Density-matrix conditions for a 12-site piece of the triangular lattice in the Hubbard model

The sites, with one orbital each, lie on a triangular grid:

 1   2       3       4
   5   6   7   8   9  10
            11      12

The 17 nearest-neighbour bonds are 1–2, 5–6–7–8–9–10, 1–5, 2–5, 2–6, 3–7, 3–8, 4–9, 4–10, 7–11, 8–11, 9–12 and 10–12. The Hamiltonian is H = −Σ tᵢⱼhᵢⱼ + U Σ nᵢ↑nᵢ↓, where hᵢⱼ = Σσ (c†ᵢσ cⱼσ + h.c.) hops along a bond. The hopping tᵢⱼ is 2 on 3–8 and 8–11, and 1 on the other bonds, with U = 4.

We bound E₀, the lowest energy of this finite lattice model with 10 electrons and any spin, by minimizing ⟨H⟩ under conditions that every two-electron density matrix obeys. The dual solutions are verified in interval arithmetic.

Bounds are rounded outwards (lower ones down, upper ones up). Gaps, gains and their percentages come from the printed numbers.

The one-electron levels are −3.848, −2.629, −2.461, −0.369, 0 (twice), 0.718, 1, 1.087, 1.524, 1.906 and 3.072, so 10 free electrons leave an open shell, with two in the two orbitals at 0. The best determinant found, with Sᶻ = 1, gives E₀ ≤ −11.771 and a Lanczos vector of spin 0 over 627,264 determinants gives E₀ ≤ −13.064, a correlation energy of 1.293.

Averaged over spin rotations and the eight permutations of the sites that preserve H, the one- and two-electron density matrices have 2166 distinct entries, which fix ⟨H⟩ and are tied by ⟨Σnᵢ⟩ = 10 and ⟨c†c(Σnᵢ − 10)⟩ = 0. Condition D asks for ⟨A†A⟩ ≥ 0 for every combination A of products cc, which gives blocks of 78 singlet and 66 triplet pairs. Alone, it lets all 45 electron pairs take the ground state of two electrons with the one-body terms divided by 9. That energy is at least −0.7322 for a singlet and −0.7197 for a triplet, so E₀ ≥ 45×(−0.7322) = −32.9490. This puts 8.27 electrons in one orbital.

Q does the same for c†c†, and G for c†c less a constant, with 144 charge and 144 spin operators. T1 and T2 ask for ⟨A†A + AA†⟩ ≥ 0 with A made of ccc or of c†cc, in which three-electron terms cancel. Here their terms lie on at most two sites or on one of the 23 connected triples. Symmetry splits the blocks further.

conditions | largest block | seconds | E₀ ≥ | gap/correlation energy
DQ | 48 | 4.6 | −16.017 | 228%
DG | 84 | 6.8 | −13.863 | 62%
DQG | 84 | 7.4 | −13.721 | 51%
DQG + T1 | 101 | 10 | −13.517 | 35%
DQG + T2 terms within a bond | 84 | 8.2 | −13.688 | 48%
DQG + T2 terms on any two sites | 234 | 12 | −13.552 | 38%
DQG + T1 + T2 | 312 | 21 | −13.295 | 18%

The optima found violate the missing conditions by these lowest eigenvalues, for A with a unit vector of coefficients over distinct products of spin orbitals.

optimum | Q (singlet, triplet) | G (charge, spin) | T1 (spin ½, 3/2) | T2 (spin ½, 3/2)
D | −3.8, −3.8 | −13, −33 | −3.2, −2.5 | −17, −17
DQ | imposed | −0.48, −0.42 | −0.13, −0.038 | −0.45, −0.45
DG | −0.090, −0.0026 | imposed | −0.050, −0.017 | −0.063, −0.033
DQG | imposed | imposed | −0.032, −0.018 | −0.054, −0.038
DQG + T1 | imposed | imposed | imposed | −0.027, −0.027

A most violated T2 operator at the DQG optimum has 1%, 67% and 32% of its weight on one, two and three sites. Of the 0.426 that T1 and T2 gain together, T1 alone brings 48% and T2 within bonds 8%. Taking one block out of DQG lowers its unrounded bound by 0.520 for G's spin block, 0.441 for D's singlets, 0.141 for Q's singlets, 0.072 for G's charge block and 0.009 for D's triplets, and by under 0.001 for Q's triplets. Some of the uncertified optimal moments compare with the symmetry-averaged trial state's as follows.

moment | DQ | DQG | all five | trial state
⟨n₁⟩ | 0.858 | 0.860 | 0.852 | 0.854
⟨n₂⟩ | 0.718 | 0.711 | 0.699 | 0.689
⟨n₃⟩ | 0.919 | 0.918 | 0.926 | 0.940
⟨n₄⟩ | 0.871 | 0.880 | 0.870 | 0.860
⟨n₆⟩ | 0.914 | 0.904 | 0.920 | 0.948
⟨n₁↑n₁↓⟩ | 0.018 | 0.047 | 0.058 | 0.066
⟨n₂↑n₂↓⟩ | 0.007 | 0.042 | 0.049 | 0.054
⟨n₃↑n₃↓⟩ | 0.027 | 0.068 | 0.078 | 0.091
⟨n₄↑n₄↓⟩ | 0.013 | 0.040 | 0.046 | 0.050
⟨n₆↑n₆↓⟩ | 0.039 | 0.077 | 0.101 | 0.122
⟨h₁₂⟩ | 0.955 | 0.891 | 0.909 | 0.934
⟨h₂₅⟩ | 1.280 | 1.190 | 1.197 | 1.253
⟨h₂₆⟩ | 0.714 | 0.734 | 0.732 | 0.708
⟨h₃₇⟩ | 0.580 | 0.587 | 0.552 | 0.493
⟨h₃₈⟩ | 1.096 | 1.085 | 1.107 | 1.156
⟨S₁·S₂⟩ | −0.328 | −0.170 | −0.154 | −0.149
⟨S₂·S₅⟩ | −0.592 | −0.250 | −0.236 | −0.246
⟨S₂·S₆⟩ | −0.179 | −0.113 | −0.095 | −0.076
⟨S₃·S₇⟩ | −0.155 | −0.102 | −0.110 | −0.063
natural occupation 4 | 1.706 | 1.492 | 1.595 | 1.721
natural occupation 5 | 1.024 | 1.030 | 0.998 | 1.000
natural occupation 6 | 0.988 | 0.984 | 0.988 | 1.000
natural occupation 7 | 0.127 | 0.281 | 0.261 | 0.221

As U varies, the first three rungs give these lower bounds.

U | best determinant | trial spin | E₀ ≤ | DQ | DG | DQG | last gap/correlation energy
−4 | −29.511 | 0 | −30.719 | −181.845 | −31.373 | −31.149 | 36%
1 | −16.720 | 0 | −16.841 | −17.371 | −16.909 | −16.893 | 43%
2 | −14.879 | 0 | −15.346 | −16.712 | −15.595 | −15.537 | 41%
4 | −11.771 | 0 | −13.064 | −16.017 | −13.863 | −13.721 | 51%
8 | −8.256 | 1 | −10.450 | −15.438 | −12.313 | −12.004 | 71%
16 | −6.116 | 1 | −8.425 | −15.041 | −11.416 | −10.794 | 103%